Band bottom of a hexagonal array of quantum dots with space group P6₃/mmc

A particle in the infinite continuum has H = −∇²/(4π²) + V. The cell is spanned by two unit vectors 120° apart and a perpendicular one of length 1.6. With centres in fractional coordinates, V = −2.5 in balls of radius 0.43 centred at (1/3, 2/3, 1/4) and (2/3, 1/3, 3/4); and V = 0 elsewhere. Bound its least energy E₀.

Bounds are rounded outwards (lower ones down, upper ones up), and each term in a sum's upper bound is rounded up. Percentage widths come from the printed numbers.

The balls fill f = 2×(4π/3)×0.43³/(1.6×√3/2) ≈ 0.4807 of the cell. So ⟨V⟩ ≈ −1.20175, its variance is σ² ≈ 1.5602, and −2.5 ≤ E₀ ≤ −1.201. Wave vectors are listed in the reciprocal basis, so exp(2πi G·r) is periodic for integers G = (h, j, l), and |G|² = (4/3)[h² + hj + j² + (75/256)l²]. The ground state is periodic, and every wave but the constant has kinetic energy t = |G|² ≥ 0.390625. Temple's bound fails, since 0.390625 − 2.5 doesn't exceed ⟨V⟩. Capping all those t at 0.390625 lowers H to 0.390625 + V minus 0.390625 times the projector on the constant. So E is a lower bound if 0.390625 + V − E is positive, with harmonic mean at least 0.390625. At E = −2.313 that mean is 1/(0.4807/0.203625 + 0.5193/2.703625) ≈ 0.3917.

The Fourier coefficients are V(G) = V f F S, where F = 3(sin x − x cos x)/x³ at x = 2π|G| × radius, and S is the mean of exp(−2πi G·r) over the centres. Let w sum |V(G)|² over a set of equivalent G, so that by Parseval the w total σ². Among the first shells, it vanishes for (0, 0, 1), (0, 0, 3) and (1, 1, 1). Off the constant, H ≥ t − 2.5, so by the Schur complement any E below −2.109375 with Σ w/(t − 2.5 − E) ≤ ⟨V⟩ − E is a lower bound. Try E = −2.11, with F and w calculated from unrounded values:

G | count | t | x | F | S | w | w/(t − 0.39) ≤
(1, 0, 0) | 6 | 4/3 | 3.12 | 0.310 | −0.5 | 0.2086 | 0.2212
(0, 0, 2) | 2 | 1.5625 | 3.38 | 0.238 | −1 | 0.1630 | 0.1391
(1, 0, 1) | 12 | 331/192 | 3.55 | 0.193 | −0.866 | 0.48166 | 0.3611
(1, 0, 2) | 12 | 139/48 | 4.60 | −0.014 | 0.5 | 0.000900 | 0.0004
(1, 1, 0) | 6 | 4 | 5.40 | −0.080 | 1 | 0.0557 | 0.0155

The remaining 0.6503, or 42% of σ², has t ≥ 931/192 and adds at most 0.1459. The total, 0.8832, is under ⟨V⟩ − E ≥ 0.9082, so E₀ ≥ −2.11, which beats −2.313.

In real space, cut out a ball of radius 0.493 around each dot, with a free (Neumann) wall, which can only lower the energy. These don't overlap, and H ≥ 0 between them. At E = −1.915 the radial solution sin(qr)/r has q ≈ 4.806, no node, and u′/u ≈ −4.92 at r = 0.43. The outer solution, with decay rate 8.695 and no slope at the wall, has the lower value −4.94 there. Joined, they make a positive u with Hu ≥ Eu, so E₀ ≥ −1.915, which is better than −2.11.

Now keep all waves below t = Λ, and write [g] for a function's matrix in them. Schur's bound subtracts ([V²] − [V]²)/(Λ − 2.5 − E) from [V]. Capping the kinetic energy at Λ replaces [V] by [1/(Λ + V − E)]⁻¹ − Λ + E, since a positive g is at least [1/g]⁻¹. Either way, E is a lower bound if t plus that matrix has no eigenvalue below E.

waves | Λ | Ritz (upper) | Schur | capped | width/(⟨V⟩ − E₀) | time
1 | 0.391 | −1.20 | −2.99 | −2.32 | 201% | 5 ms
23 | 2.90 | −1.72 | −1.89 | −1.83 | 20% | 6 ms
43 | 4.39 | −1.733 | −1.817 | −1.797 | 11% | 8 ms
135 | 8.85 | −1.753 | −1.776 | −1.773 | 3.6% | 32 ms
391 | 52/3 | −1.7573 | −1.7651 | −1.7645 | 1.3% | 0.3 s
989 | 31.1 | −1.7585 | −1.7619 | −1.7618 | 0.59% | 3.6 s

So −1.7618 ≤ E₀ ≤ −1.7585. The table's percentages take ⟨V⟩ − E₀ as 0.55675. From 135 waves on, the width falls about as Λ^−1.4. The Ritz state has kinetic energy 0.40, and 86% of its weight in the balls, which fill 48%.

Second-order perturbation theory has Σw/t ≈ 0.1565 + 0.1043 + 0.2794 + 0.0003 + 0.0139, plus at most 0.1342. Its energy, in [−1.891, −1.756], isn't placed on either side of E₀ by these bounds.

At other strengths:

V scaled by | ⟨V⟩ | capped, one wave | E₀ from 391 waves
−1 | 1.202 | 0.172 | [0.729, 0.743]
0.25 | −0.300 | −0.480 | [−0.3407, −0.3397]
1 | −1.202 | −2.313 | [−1.7645, −1.7573]
4 | −4.807 | −9.801 | [−8.951, −8.923]